He₂³⁺ at a bond length of 0.3: bounding the mean square of z from both sides by a moment bootstrap

An electron moves around two fixed nuclei on the z axis: A, of charge 2, at z = −0.15, and B, of charge 2, at z = 0.15. Its distances are a from A and b from B. E is the ground-state energy. In atomic units, without the constant Coulomb energy between A and B,
  H = −∇²/2 + V, with V = −2/a − 2/b.
Take it as known from a trial state that E ≤ −6.68593. The trial state's other means are not bounds, however. The task is to bound the mean square of z in the exact state, without a basis set.

Use the prolate spheroidal coordinates λ = 10(a + b)/3 and μ = 10(a − b)/3, and let p = λ² − μ², so that λ ≥ 1, −1 ≤ μ ≤ 1 and V = −80λ/(3p). The lowest state is unique and has no nodes, so it is a function of λ and μ that is even in μ. With Δ = ∇²,
  |∇λ|² = 400(λ² − 1)/(9p), |∇μ|² = 400(1 − μ²)/(9p), ∇λ·∇μ = 0, Δλ = 800λ/(9p), Δμ = −800μ/(9p).
The quantity to bound is the mean of O = 9λ²μ²/400. In the trial state, which comes from a large variational calculation, this mean is about 0.093 (computed).

Let ψ be the lowest state, ⟨X⟩ the mean of X with weight |ψ|², and g = ∇ ln ψ. For any function f, ⟨f(H − E)⟩ = 0, which after integrating by parts reads
  ⟨f|g|²/2 + f(V − E) − Δf/4⟩ = 0.
For any vector field Y, integrating by parts gives
  ⟨Y·g + div Y/2⟩ = 0,
where div(h∇v) = ∇h·∇v + hΔv. Here Y and ∇f must stay bounded near the charges, have no jumps, and grow at most like a power, so that no boundary term is left. The bootstrap keeps a few of these identities, forgets that they come from a wave function, and allows any probability distribution of the configuration and of g that satisfies them. The bound is the most extreme mean of any allowed distribution. An identity that this distribution already satisfies can't improve it alone. One that it violates may not either, if other distributions tie with it. To prove a bound, add the identities with multipliers, so that f and Y become sums. Completing the square in g gives
  ⟨f(V − E) − Δf/4 + div Y/2 − |Y|²/(2f)⟩ ≤ 0, provided that f ≥ 0.
As f ≥ 0, this stays true with E raised to −6.68593. Call the function in these brackets U. Then if O + U ≥ C everywhere, ⟨O⟩ ≥ C, and if O − U ≤ C everywhere, ⟨O⟩ ≤ C. “Proved” means that this was verified rigorously for all configurations by Bernstein subdivision. Proved bounds are rounded outwards. Limits are for ε → 0⁺, and a vanishing probability can still add to a mean that is large there. The distributions are rounded, so they meet even the kept identities only to within about 3% of their terms.

Each round scans a list of 26 simple identities for single additions, taking each f with its matching Y. It also looks for groups, by adding all the identities up to some degree and, if they gain, dropping the least useful in turn. It sets aside additions that gain too little, are numerically doubtful, or would bring more than 6 new identities or 14 in all. Of the rest it keeps the one with the largest estimate of ln(old gap/new gap)/(n + 1), even if another has a better bound. Here n is the number of identities added, and the gap is to the trial state's mean of O. Any other additions shown are picked afterwards, and only if their bounds are worse and don't nearly tie. The tests on the distributions also come afterwards, and play no part in the choice.

First the lower bound. Start with (1) and (2):
  (1) f = 1: ⟨|g|²⟩/2 − 80⟨λ/p⟩/3 − E = 0.
  (2) Y = ∇λ: ⟨∇λ·g⟩ + 400⟨λ/p⟩/9 = 0.
These alone give nothing beyond the range of O itself (computed).

Round 1. Some of the candidate identities:
  (3) Y = μ∇μ: ⟨μ∇μ·g⟩ + 200⟨1/p⟩/9 − 200⟨μ²/p⟩/3 = 0.
  (4) f = λ: ⟨λ|g|²⟩/2 − 200⟨λ/p⟩/9 − 80⟨λ²/p⟩/3 − E⟨λ⟩ = 0.
  (5) f = μ²: ⟨μ²|g|²⟩/2 − 200⟨1/p⟩/9 + 200⟨μ²/p⟩/3 − 80⟨λμ²/p⟩/3 − E⟨μ²⟩ = 0.
  (6) Y = μ²∇λ: ⟨μ²∇λ·g⟩ + 400⟨λμ²/p⟩/9 = 0.
  (7) Y = λμ∇μ: ⟨λμ∇μ·g⟩ + 200⟨λ/p⟩/9 − 200⟨λμ²/p⟩/3 = 0.
  (8) f = λ²: ⟨λ²|g|²⟩/2 + 200⟨1/p⟩/9 − 200⟨λ²/p⟩/3 − 80⟨λ³/p⟩/3 − E⟨λ²⟩ = 0.
Adding identities to those kept so far would give (computed):
  (7): no gain (meaning under about 1% of what is left to gain)
  (3), (4), (5), (6), (7) and (8): ⟨O⟩ ≥ 0.046
  (3): no gain
Keep (3), (4), (5), (6), (7) and (8). Leaving one of them out would give, for example (computed):
  (3), (4), (5), (6) and (7) alone: ⟨O⟩ ≥ 0.027
  (3), (4), (5), (6) and (8) alone: ⟨O⟩ ≥ 0.040
With f = 0.3716 − 0.0166λ + 0.0013λ² − 0.03μ² and Y = (0.164 + 0.015μ²)∇λ + (−0.03μ − 0.01λμ)∇μ, ⟨O⟩ ≥ 0.044 is proved.
The allowed distribution with the smallest ⟨O⟩ is about this one (computed), which no wave function has:
  probability 0.4793 at λ = 1.74, μ = 0.45 (0.19 from B), with g = −0.49∇λ + 0.063∇μ
  probability 0.32 at λ = 5.4, μ = 0 (in the midplane), with g = −0.513∇λ
  probability 0.2 at λ = 2.93, μ = 1 (on the axis, 0.29 from B), with g = −0.589∇λ + 0.195∇μ
  probability 0.0007 at λ = 1, μ = 0.98 (between A and B, 0.0030 from B), with g = −0.545∇λ + 0.12∇μ

Round 2. Some of the candidate identities, tested on this distribution with E = −6.68593:
  (9) Y = λ∇λ: ⟨λ∇λ·g⟩ + 200⟨λ²/p⟩/3 − 200⟨1/p⟩/9 = 0.
    Here the left side is −66.4 + 71.8 − 5.0 ≈ 0.4.
  (10) Y = λ²∇λ: ⟨λ²∇λ·g⟩ + 800⟨λ³/p⟩/9 − 400⟨λ/p⟩/9 = 0.
    Here the left side is −273 + 294 − 20 ≈ 1.
  (11) Y = λμ²∇λ: ⟨λμ²∇λ·g⟩ + 200⟨λ²μ²/p⟩/3 − 200⟨μ²/p⟩/9 = 0.
    Here the left side is −18.0 + 23.2 − 1.7 ≈ 3.5.
Adding identities to those kept so far would give (computed):
  (9): no gain
  (10): no gain
  (11): ⟨O⟩ ≥ 0.069
Keep (11). With f = 0.2954 − 0.0034λ + 0.0003λ² − 0.007μ² and Y = (0.1517 − 0.022μ² + 0.01λμ²)∇λ + (0.025λμ − 0.07μ)∇μ, ⟨O⟩ ≥ 0.068 is proved.
The allowed distribution with the smallest ⟨O⟩ is about this one (computed), which no wave function has:
  probability 0.475 at λ = 1.71, μ = 0.48 (0.18 from B), with g = −0.521∇λ + 0.045∇μ
  probability 0.33 at λ = 4.75, μ = 0 (in the midplane), with g = −0.53∇λ
  probability 0.099 at λ = 4.9, μ = 1 (on the axis, 0.59 from B), with g = −0.641∇λ − 0.19∇μ
  probability 0.096 at λ = 1.96, μ = 1 (on the axis, 0.14 from B), with g = −0.528∇λ + 0.074∇μ

Round 3. Some of the candidate identities, tested on this distribution with E = −6.68593:
  (10) as above.
    Here the left side is −267 + 285 − 20 ≈ −2.
  (9) as above.
    Here the left side is −67.0 + 71.9 − 5.1 ≈ −0.2.
  (12) Y = μ⁴∇λ: ⟨μ⁴∇λ·g⟩ + 400⟨λμ⁴/p⟩/9 = 0.
    Here the left side is −5.49 + 4.59 ≈ −0.90.
Adding identities to those kept so far would give (computed):
  (10): ⟨O⟩ ≥ 0.0693
  (9): no gain
  (12): ⟨O⟩ ≥ 0.0740
Keep (12). With f = 0.2987 − 0.0046λ + 0.0004λ² − 0.021μ² and Y = (0.151 − 0.023μ² + 0.01λμ² − 0.006μ⁴)∇λ + (0.024λμ − 0.081μ)∇μ, ⟨O⟩ ≥ 0.0734 is proved.
One more round was tried, but did not end in a better proved bound.

Now the upper bound. Start with (1) and (2).
No bound is found with these alone, so the search first adds (13) and (14):
  (13) f = λ²μ²: ⟨λ²μ²|g|²⟩/2 − 200⟨λ²/p⟩/9 + 200⟨μ²/p⟩/9 − 80⟨λ³μ²/p⟩/3 − E⟨λ²μ²⟩ = 0.
  (14) Y = λ²μ²∇λ: ⟨λ²μ²∇λ·g⟩ + 800⟨λ³μ²/p⟩/9 − 400⟨λμ²/p⟩/9 = 0.
With f = 0.0092 + 0.00463λ²μ² and Y = (0.007 + 0.0013λ²μ²)∇λ, ⟨O⟩ ≤ 0.16 is proved.

Round 1. Adding identities to those kept so far would give (computed):
  (4) and (9): ⟨O⟩ ≤ 0.134
  (7): ⟨O⟩ ≤ 0.118
  (6): ⟨O⟩ ≤ 0.111
Keep (6). With f = 0.0033 + 0.00506λ²μ² and Y = (0.0017 + 0.003μ² + 0.0016λ²μ²)∇λ, ⟨O⟩ ≤ 0.1119 is proved.
The allowed distribution with the largest ⟨O⟩ is about this one (computed), which no wave function has:
  probability 0.7 at λ = 2.43, μ = 0 (in the midplane), with g = −0.515∇λ
  probability 0.3 at λ = 2.77, μ = 1 (on the axis, 0.27 from B), with g = −0.403∇λ
  probability 2.6ε² at λ = 1/ε + 1, μ = 1 (far away, on the axis, on the side of B), with g = −0.316∇λ

Round 2. Some of the candidate identities, tested on this distribution with E = −6.68593:
  (3) as above.
    Here the left side is 0 + 3.63 − 3.00 ≈ 0.63.
  (11) as above.
    Here the left side is −14.9 + 23.0 − 1.0 ≈ 7.1.
  (15) f = λμ²: ⟨λμ²|g|²⟩/2 − 200⟨λ/p⟩/9 + 400⟨λμ²/p⟩/9 − 80⟨λ²μ²/p⟩/3 − E⟨λμ²⟩ = 0.
    Here the left side is 3.00 − 9.17 + 5.53 − 9.20 + 5.56 ≈ −4.28.
  (4) as above.
    Here the left side is 11.3 − 9.2 − 27.9 + 16.9 ≈ −8.9.
  (9) as above.
    Here the left side is −47.2 + 69.7 − 3.6 ≈ 18.9.
  (8) as above.
    Here the left side is 34.3 + 3.6 − 69.7 − 70.8 + 60.4 ≈ −42.2.
  (10) as above.
    Here the left side is −156 + 236 − 18 ≈ 62.
Adding identities to those kept so far would give (computed):
  (3): ⟨O⟩ ≤ 0.1112
  (11) and (15): ⟨O⟩ ≤ 0.1020
  (4) and (9): ⟨O⟩ ≤ 0.1105
  (8) and (10): no gain
Keep (11) and (15). Leaving one of them out would give, for example (computed):
  (11) alone: ⟨O⟩ ≤ 0.1068
  (15) alone: ⟨O⟩ ≤ 0.1062
With f = 0.0139 − 0.0033λμ² + 0.00603λ²μ² and Y = (0.0058 + 0.003μ² + 0.001λμ² + 0.00212λ²μ²)∇λ, ⟨O⟩ ≤ 0.1024 is proved.
The allowed distribution with the largest ⟨O⟩ is about this one (computed), which no wave function has:
  probability 0.74 at λ = 2.74, μ = 0 (in the midplane), with g = −0.417∇λ
  probability 0.13 at λ = 1.7, μ = 1 (on the axis, 0.11 from B), with g = −0.647∇λ
  probability 0.13 at λ = 5.6, μ = 1 (on the axis, 0.69 from B), with g = −0.438∇λ

Round 3. Some of the candidate identities, tested on this distribution with E = −6.68593:
  (3) as above.
    Here the left side is 0 + 3.81 − 4.87 ≈ −1.06.
  (4) as above.
    Here the left side is 12.0 − 9.1 − 28.6 + 19.9 ≈ −5.8.
  (9) as above.
    Here the left side is −53.1 + 71.5 − 3.8 ≈ 14.6.
  (5) as above.
    Here the left side is 1.76 − 3.81 + 4.87 − 3.76 + 1.74 ≈ 0.80.
  (7) as above.
    Here the left side is 0 + 9.13 − 9.39 ≈ −0.26.
Adding identities to those kept so far would give (computed):
  (3): ⟨O⟩ ≤ 0.0974
  (4) and (9): ⟨O⟩ ≤ 0.0989
  (5): ⟨O⟩ ≤ 0.0981
  (7): ⟨O⟩ ≤ 0.1003
Keep (3). With f = 0.03437 − 0.009λμ² + 0.00725λ²μ² and Y = (0.016 − 0.0003μ² − 0.00007λμ² + 0.0028λ²μ²)∇λ − 0.007μ∇μ, ⟨O⟩ ≤ 0.0977 is proved.
The allowed distribution with the largest ⟨O⟩ is about this one (computed), which no wave function has:
  probability 0.464 at λ = 3.66, μ = 0 (in the midplane), with g = −0.466∇λ
  probability 0.35 at λ = 1.63, μ = 0.6 (0.15 from B), with g = −0.514∇λ + 0.12∇μ
  probability 0.11 at λ = 5.5, μ = 1 (on the axis, 0.68 from B), with g = −0.49∇λ + 0.034∇μ
  probability 0.076 at λ = 2.6, μ = 1 (on the axis, 0.24 from B), with g = −0.574∇λ + 0.12∇μ

Round 4. Some of the candidate identities, tested on this distribution with E = −6.68593:
  (12) as above.
    Here the left side is −5.08 + 3.87 ≈ −1.21.
  (7) as above.
    Here the left side is 0.51 + 9.56 − 9.63 ≈ 0.44.
  (4) as above.
    Here the left side is 14.7 − 9.6 − 28.6 + 20.5 ≈ −3.0.
  (9) as above.
    Here the left side is −60.2 + 71.5 − 4.5 ≈ 6.8.
  (8) as above.
    Here the left side is 53.3 + 4.5 − 71.5 − 85.8 + 73.5 ≈ −26.0.
  (10) as above.
    Here the left side is −220 + 286 − 19 ≈ 47.
Adding identities to those kept so far would give (computed):
  (12): ⟨O⟩ ≤ 0.0960
  (7): ⟨O⟩ ≤ 0.0969
  (4) and (9): ⟨O⟩ ≤ 0.0963
  (8) and (10): no gain
Keep (12). With f = 0.037 − 0.01λμ² + 0.00746λ²μ² and Y = (0.0172 − 0.00002μ² − 0.00007λμ² + 0.00288λ²μ² − 0.0014μ⁴)∇λ − 0.008μ∇μ, ⟨O⟩ ≤ 0.0962 is proved.

Together, 0.0734 ≤ ⟨O⟩ ≤ 0.0962.